Critical couplings of the well e^(−r) + r²e^(−4r), from Birman–Schwinger traces

In the continuum in three dimensions, H = −∇² − g v(r) (ħ = 1, mass ½), with v(r) = e^(−r) + r²e^(−4r). Bound states with ℓ = 0 appear at couplings g₁ < g₂ < …. Bound the first two from the sums Tₙ = Σⱼ gⱼ⁻ⁿ, then repeat for v multiplied by e^(−r) and for v multiplied by r.

Bounds are rounded outwards (lower ones down, upper ones up). Percentages come from the printed numbers.

At zero energy the reduced radial function obeys f″ = −g v f. Starting from f(∞) = 1, it is regular when the Jost function D(g) = f(0) vanishes. In f = Σ(−g)ⁿfₙ, with f₀ = 1, each fₙ₊₁ is v fₙ integrated twice from infinity. With D = Σ(−g)ⁿdₙ:

v f₀ = e^(−r) + r²e^(−4r)
f₁ = e^(−r) + (3/128 + r/16 + r²/16)e^(−4r)
d₁ = 1 + 3/128 = 131/128 ≈ 1.023438
v f₁ = e^(−2r) + (3/128 + r/16 + 17r²/16)e^(−5r) + (3r²/128 + r³/16 + r⁴/16)e^(−8r)
f₂ = e^(−2r)/4 + (971/80000 + 73r/2000 + 17r²/400)e^(−5r) + (57/524288 + 21r/32768 + 27r²/16384 + r³/512 + r⁴/1024)e^(−8r)
d₂ = 1/4 + 971/80000 + 57/524288 ≈ 0.2622462
d₃ ≈ 0.02984842, d₄ ≈ 0.001910200, d₅ ≈ 0.00007821866

Decimals are shown rounded, and later steps use unrounded values. D is the determinant Π(1 − g/gⱼ) of a positive kernel, so T₁ = d₁, T₂ = d₁T₁ − 2d₂, and so on by Newton's identities:

T₂ = 17161/16384 − 85932841/163840000 ≈ 0.5229319
T₃ ≈ 0.5351881 − 0.2683926 + 0.08954527 ≈ 0.3563408
T₄ ≈ 0.3646925 − 0.1371369 + 0.03054800 − 0.007640801 ≈ 0.2504628
T₅ ≈ 0.1769288

Positivity means Tₙ^(−1/n) < g₁ < Tₙ₋₁/Tₙ. By Bonferroni's inequalities, the first zero of D cut off at order n is a lower bound for odd n and an upper one for even n. A validated node count gives 1.4140428 < g₁ < 1.4140429, and brackets give each printed bound's relative error, from the middle of that interval.

n | Tₙ^(−1/n) | Tₙ₋₁/Tₙ | zero at order n
1 | 0.97 (31%) | none | 0.97 (31%)
2 | 1.382 (2.3%) | 1.96 (39%) | none
3 | 1.4105 (0.25%) | 1.468 (3.8%) | 1.398 (1.1%)
4 | 1.41355 (0.035%) | 1.4228 (0.62%) | 1.41502 (0.069%)
5 | 1.413970 (0.0052%) | 1.4157 (0.12%) | 1.414003 (0.0028%)

Four traces also define a 2×2 Ritz problem, (T₁ − gT₂)(T₃ − gT₄) = (T₂ − gT₃)², or g² − 17.51424g + 22.83015 = 0. Its roots G₁ ≈ 1.41839 and G₂ ≈ 16.096 give g₁ ≤ 1.4184, 2.0 times closer than T₃/T₄, and g₂ ≤ 16.10. Taking G₂⁻⁴ ≈ 0.0000149 out of T₄ raises that trace's bound from 1.413559 to g₁ ≥ 1.413580, which removes 4.3% of its error. Taking G₁⁻² ≈ 0.49706 out of T₂ gives g₂ ≥ 6.21, which is 16% below the node count's g₂ ≈ 7.4074.

For v multiplied by e^(−r):
v f₀ = e^(−2r) + r²e^(−5r)
f₁ = e^(−2r)/4 + (6/625 + 4r/125 + r²/25)e^(−5r)
d₁ = 1/4 + 6/625 = 649/2500 = 0.2596
v f₁ = e^(−4r)/4 + (6/625 + 4r/125 + 29r²/100)e^(−7r) + (6r²/625 + 4r³/125 + r⁴/25)e^(−10r)
f₂ = e^(−4r)/64 + (3323/3001250 + 173r/42875 + 29r²/4900)e^(−7r) + (57/3125000 + 21r/156250 + 27r²/62500 + 2r³/3125 + r⁴/2500)e^(−10r)
d₂ = 1/64 + 3323/3001250 + 57/3125000 ≈ 0.01675045
d₃ ≈ 0.0004799151, d₄ ≈ 7.732550×10⁻⁶
T₂ = 421201/6250000 − 1005445481/30012500000 ≈ 0.03389127
T₃ ≈ 0.008798174 − 0.004348416 + 0.001439745 ≈ 0.005889503
T₄ ≈ 0.001528915 − 0.0005676939 + 0.0001245859 − 0.00003093020 ≈ 0.001054877
Then g² − 69.72051g + 357.1297 = 0, so 5.5488 ≤ g₁ ≤ 5.567 and, from T₂, 24.8 ≤ g₂ ≤ 64.2.

For v multiplied by r:
v f₀ = r e^(−r) + r³e^(−4r)
f₁ = (2 + r)e^(−r) + (3/128 + 9r/128 + 3r²/32 + r³/16)e^(−4r)
d₁ = 2 + 3/128 = 259/128 ≈ 2.023438
v f₁ = (2r + r²)e^(−2r) + (3r/128 + 9r²/128 + 67r³/32 + 17r⁴/16)e^(−5r) + (3r³/128 + 9r⁴/128 + 3r⁵/32 + r⁶/16)e^(−8r)
f₂ = (7/8 + r + r²/4)e^(−2r) + (2529/100000 + 38451r/400000 + 13161r²/80000 + 607r³/4000 + 17r⁴/400)e^(−5r) + (1683/16777216 + 171r/262144 + 1053r²/524288 + 123r³/32768 + 141r⁴/32768 + 3r⁵/1024 + r⁶/1024)e^(−8r)
d₂ = 7/8 + 2529/100000 + 1683/16777216 ≈ 0.9003903
d₃ ≈ 0.1712652, d₄ ≈ 0.01798449
T₂ = 67081/16384 − 47206383727/26214400000 ≈ 2.293519
T₃ ≈ 4.640792 − 1.821884 + 0.5137956 ≈ 3.332704
T₄ ≈ 6.743518 − 2.065062 + 0.3465444 − 0.07193797 ≈ 4.953062
Then g² − 9.400577g + 5.862196 = 0, so 0.67032 ≤ g₁ ≤ 0.6716 and, from T₂, 3.62 ≤ g₂ ≤ 8.73.

In these two cases node counts give g₁ ≈ 5.5506 and 0.67043, and g₂ ≈ 29.583 and 4.2250, so g₂/g₁ goes from 5.24 to 5.33 and 6.30. Bargmann's 1/T₁ now falls short of g₁ by 31% and 26%, and T₂^(−1/2) by 2.1% and 1.5%.